How much frustration a ferromagnet on the bilayer checkerboard lattice survives, J = (−1, J₂, −1)

Spins 1/2 sit on the infinite bilayer checkerboard lattice. Its 2D cell has four sites (A1 to A4), and A2(−1,0) is A2 shifted by (−1,0) cells. Each cell's 14 bonds form three symmetry classes:
class 1, J₁ = −1: A1–A2, A1–A2(−1,0), A1–A2(0,1), A1–A2(−1,1), A3–A4, A3–A4(1,0), A3–A4(0,−1), A3–A4(1,−1) (in a layer, making separate nets)
class 2, J₂ > 0: A1–A1(0,1), A2–A2(1,0), A3–A3(1,0), A4–A4(0,1) (in a layer, making chains)
class 3, J₃ = −1: A1–A4, A2–A3 (rungs, making dimers)
H = Σ J Sᵢ·Sⱼ counts each bond once, with ħ = 1. Bound J₂*, the largest J₂ at which the fully polarized state is a ground state.

Bounds are rounded outwards (lower ones down, upper ones up). Gaps and percentages come from the printed bounds.

Let p₁, p₂, p₃ average the singlet projector Π = 1/4 − S·S by class. A cell's energy exceeds the polarized state's by 8p₁ − 4J₂p₂ + 2p₃. Three spins obey aΠ₁₂ + bΠ₂₃ ≥ Π₁₃/(1/a + 1/b) for a, b > 0, like conductances in series. The path A1–A2(0,1)–A1(0,1) spans a class-2 bond. Sharing each ferromagnetic coupling among that path's symmetry copies gives 1 to each of its two class-1 bonds. So J₂* ≥ 1/(2 × 1) = 1/2.

To test a magnon, tilt the spins by small angles proportional to u = 1, 0, 0, 1 on A1, A2, A3, A4, changing sign with each step along the second axis. A bond's Π is then proportional to (Δu)², and by class Σ(Δu)² is 8 × 1² = 8, 2 × 2² = 8 and 0. So J₂* ≤ 8/8 = 1.

Each of these optimized states lies below the polarized one for J₂ over its entry, by interval arithmetic.
state | J₂* ≤
two magnons over 3000 nearby relative positions, with Bloch phases (180°, 180°) per cell | 0.845
three magnons over 9000 nearby relative positions, with Bloch phases (0°, 0°) per cell | 0.843
four magnons over 12000 nearby relative positions, with Bloch phases (0°, 0°) per cell | 0.839

Spread the coefficients of 8p₁ − 4J₂p₂ + 2p₃ over a cluster to make an operator W, perhaps with added terms whose weights cancel over equivalent places. If W ≥ 0, then summing its symmetry copies shows that no state lies below the polarized one, so J₂* ≥ J₂. Here are six of 48 clusters tried with tuned weights, each the best trade-off of bound and simplicity in its size range, except III, picked as a weaker contrast:
I, a class-1 bond with four of its ten neighbours: A1, A2, A1(0,−1), A2(−1,0), A3, A4
II, A1 with its seven neighbours: A1, A4, A1(0,1), A1(0,−1), A2, A2(−1,0), A2(0,1), A2(−1,1)
III, a tetrahedron with four of its 16 neighbours: A1, A2, A1(0,−1), A2(−1,0), A3, A4, A3(−1,0), A4(0,−1)
IV, a triangle with seven of its 13 neighbours and one further site: A1, A2, A1(0,−1), A2(−1,0), A3, A2(1,0), A4, A4(0,−1), A1(1,0), A1(1,−1), A3(1,0)
V, a triangle with ten of its 13 neighbours: A1, A2, A1(0,−1), A2(−1,0), A2(0,1), A2(0,−1), A2(−1,1), A2(−1,−1), A1(0,1), A1(0,−2), A3, A4, A4(0,−1)
VI, a class-3 bond with its twelve neighbours: A1, A4, A1(0,1), A1(0,−1), A4(0,1), A4(0,−1), A2, A3, A2(−1,0), A2(0,1), A3(−1,0), A3(0,1), A2(−1,1), A3(−1,1)
The table has the best J₂ at which a search by Newton's method certified each, to 0.001, with the number of free weights in brackets.
cluster | sites | equal weights | tuned weights | added pair terms | added four-site terms | gap relative to 0.839 | seconds
I | 6 | 0.470 | 0.568 (3) | 0.568 (4) | 0.569 (10) | 32% | 0.3
II | 8 | 0.571 | 0.615 (2) | none free | none free | 27% | 1
III | 8 | 0.569 | none free | none free | none free | 32% | 0.5
IV | 11 | 0.314 | 0.629 (11) | 0.645 (21) | not run | 23% | 4
V | 13 | 0.587 | 0.639 (11) | 0.648 (26) | not run | 23% | 16
VI | 14 | 0.631 | 0.648 (4) | 0.659 (6) | not run | 21% | 16

At J₂ = 0.64, number the sites of VI from 1 to 14 and share out these weights evenly:
Π, class 1, total 8: 5.2 over 1–7, 1–9, 1–10, 1–13, 2–8, 2–11, 2–12, 2–14; 2.8 over 3–10, 3–13, 4–7, 4–9, 5–12, 5–14, 6–8, 6–11
Π, class 2, total −2.56: −1.66 over 1–3, 1–4, 2–5, 2–6; −0.9 over 7–9, 8–11, 10–13, 12–14
Π, class 3, total 2: 1.3 over 1–2; −0.1 over 3–5, 4–6; 0.8 over 7–8, 9–11, 10–12, 13–14
Interval Cholesky factorization proves W ≥ 0.0022 outside the polarized multiplet, where it vanishes, so J₂* ≥ 0.64. The table's 0.648 comes from a separate certificate at that J₂, with the weights tuned to seven decimals.

The best lower bound is the table's entry for VI with added pair terms, whose certificate isn't printed. So 0.659 ≤ J₂* ≤ 0.839. Cluster VI closes 47% of the distance from 0.5 to 0.839. The softest single magnon found would put the threshold at 1.000, which the state of four magnons proves too high by at least 0.161.